Free energy of a spin-1/2 Heisenberg cluster on a ring of 11

Quantum spins a, b, c, d, e, f, g, h, i, j, k of size 1/2 have H = ΣJ S·S′ = a·b + b·c + c·d + d·e + e·f + f·g + g·h + h·i + i·j + j·k − 2 a·k. With ħ and Boltzmann's constant 1, bound F = −T ln Z at T = 1.

Bounds are rounded outwards (lower ones down, upper ones up), and the gaps between them come from the printed numbers.

There are 2¹¹ = 2048 states. With X = S(S + 1) = 3/4, the means mₙ of Hⁿ over them are m₁ = 0, m₂ = ΣJ²XX′/3 = (10×(3/4)² + 4×(3/4)²)/3 = 21/8 and, with no triangles, m₃ = −ΣJ³XX′/6 = −(10×(3/4)² − 8×(3/4)²)/6 = −3/16. Exact integer traces give the next ones as 591/32, −405/64, 6057/32, −10479/64.

Adding angular momenta, b·(a + c) ≥ −1, −2 a·k ≥ −1/2, d·(c + e) ≥ −1, f·(e + g) ≥ −1, h·(g + i) ≥ −1 and j·(i + k) ≥ −1, so H ≥ −11/2. Likewise b·(a + c) ≤ 1/2, −2 a·k ≤ 3/2, d·(c + e) ≤ 1/2, f·(e + g) ≤ 1/2, h·(g + i) ≤ 1/2 and j·(i + k) ≤ 1/2, so H ≤ 4.

Z/2048 is the mean over the spectrum of φ(x) = exp(−x), whose derivatives alternate in sign. A Gauss, Radau or Lobatto rule replaces the spectrum by a few weighted nodes with the same first K moments. It fixes none, one or both of those two ends as nodes, and the others are the roots of an orthogonal polynomial. By Hermite's remainder it overestimates Z if it has a node at −11/2, and otherwise underestimates it.
K = 2: Radau gives (21/263) φ(−11/2) + (242/263) φ(21/44) ≈ 19.54 + 0.57, so F ≥ −10.626.
   Radau gives (128/149) φ(−21/32) + (21/149) φ(4) ≈ 1.656 + 0.003, so F ≤ −8.130.
K = 3: Lobatto gives 0.03671 φ(−11/2) + 0.8707 φ(−6/31) + (183/1976) φ(4) ≈ 8.98 + 1.06 + 0.002, so F ≥ −9.932.
   Gauss, from the roots of 56x² + 4x − 147, gives 0.4890 φ((−1 − √2059)/28) + 0.5110 φ((−1 + √2059)/28) ≈ 2.562 + 0.105, so F ≤ −8.605.
K = 4: Radau, from the roots of 3050x² − 2496x − 6711, gives 0.013047 φ(−11/2) + 0.60138 φ(−1.1296) + 0.3856 φ(1.948) ≈ 3.192 + 1.861 + 0.055, so F ≥ −9.256.
   Radau, from the roots of 1530x² + 2083x − 2721, gives 0.31844 φ(−2.178) + 0.63852 φ(0.8165) + 0.043044 φ(4) ≈ 2.811 + 0.282 + 0.001, so F ≤ −8.754.
K = 5: Lobatto, from the roots of 64210x² + 29500x − 125403, gives 0.006819 φ(−11/2) + 0.4338 φ(−1.646) + 0.5281 φ(1.187) + 0.03124 φ(4) ≈ 1.669 + 2.250 + 0.161 + 0.001, so F ≥ −9.031.
   Gauss, from the roots of 6908x³ + 2698x² − 48410x − 5787, gives 0.16366 φ(−2.7926) + 0.6255 φ(−0.1190) + 0.2108 φ(2.521) ≈ 2.671 + 0.705 + 0.017, so F ≤ −8.846.
K = 6: Radau, from the roots of x³ − 0.76895x² − 6.0589x + 1.7136, gives 0.003185 φ(−11/2) + 0.2553 φ(−2.255) + 0.5844 φ(0.2766) + 0.1571 φ(2.747) ≈ 0.779 + 2.434 + 0.443 + 0.010, so F ≥ −8.924.
   Radau, from the roots of x³ + 2.033x² − 4.772x − 3.759, gives 0.10014 φ(−3.1654) + 0.5452 φ(−0.6619) + 0.3358 φ(1.794) + 0.01887 φ(4) ≈ 2.373 + 1.057 + 0.056 + 0.0003, so F ≤ −8.873.

Twenty traces took 4 s. Gaps are relative to −T ln 2048 − F, which is 1.27 at the last row's midpoint, and K = 11 is skipped.
K | F ≥ | F ≤ | gap
6 | −8.924 | −8.873 | 4.0%
7 | −8.901 | −8.886 | 1.2%
8 | −8.8922 | −8.8889 | 0.26%
9 | −8.89077 | −8.89000 | 0.061%
10 | −8.89031 | −8.89016 | 0.012%
12 | −8.8902296 | −8.8902250 | 0.00036%
13 | −8.89022750 | −8.89022673 | 6.1×10⁻⁵%
For the lower bound at K = 6, the bond-by-bond floor −8 gives −9.014, and the floor −4.94 from a certified diagonalization gives −8.913.

The susceptibility has χT = tr M²e^(−H/T)/Z, with M = ΣSᶻ. The same rules bound that trace, on the spectrum weighted by M², and it is divided by the opposite bound on Z. The mean of M² over all states is ΣX/3 = 11/4, that of M²H is (2/9)ΣJXX′ = 1, and higher powers of H give 213/32, 409/64, 5621/128, 14901/256. With K = 12:
T | F ≥ | F ≤ | χT ≥ | χT ≤
4 | −30.828 | −30.827 | 2.485 | 2.486
2 | −15.903 | −15.902 | 2.204 | 2.205
1 | −8.891 | −8.890 | 1.674 | 1.675
1/2 | −6.057 | −6.053 | 0.96 | 0.98
1/4 | −5.33 | −5.17 | 0.25 | 1.10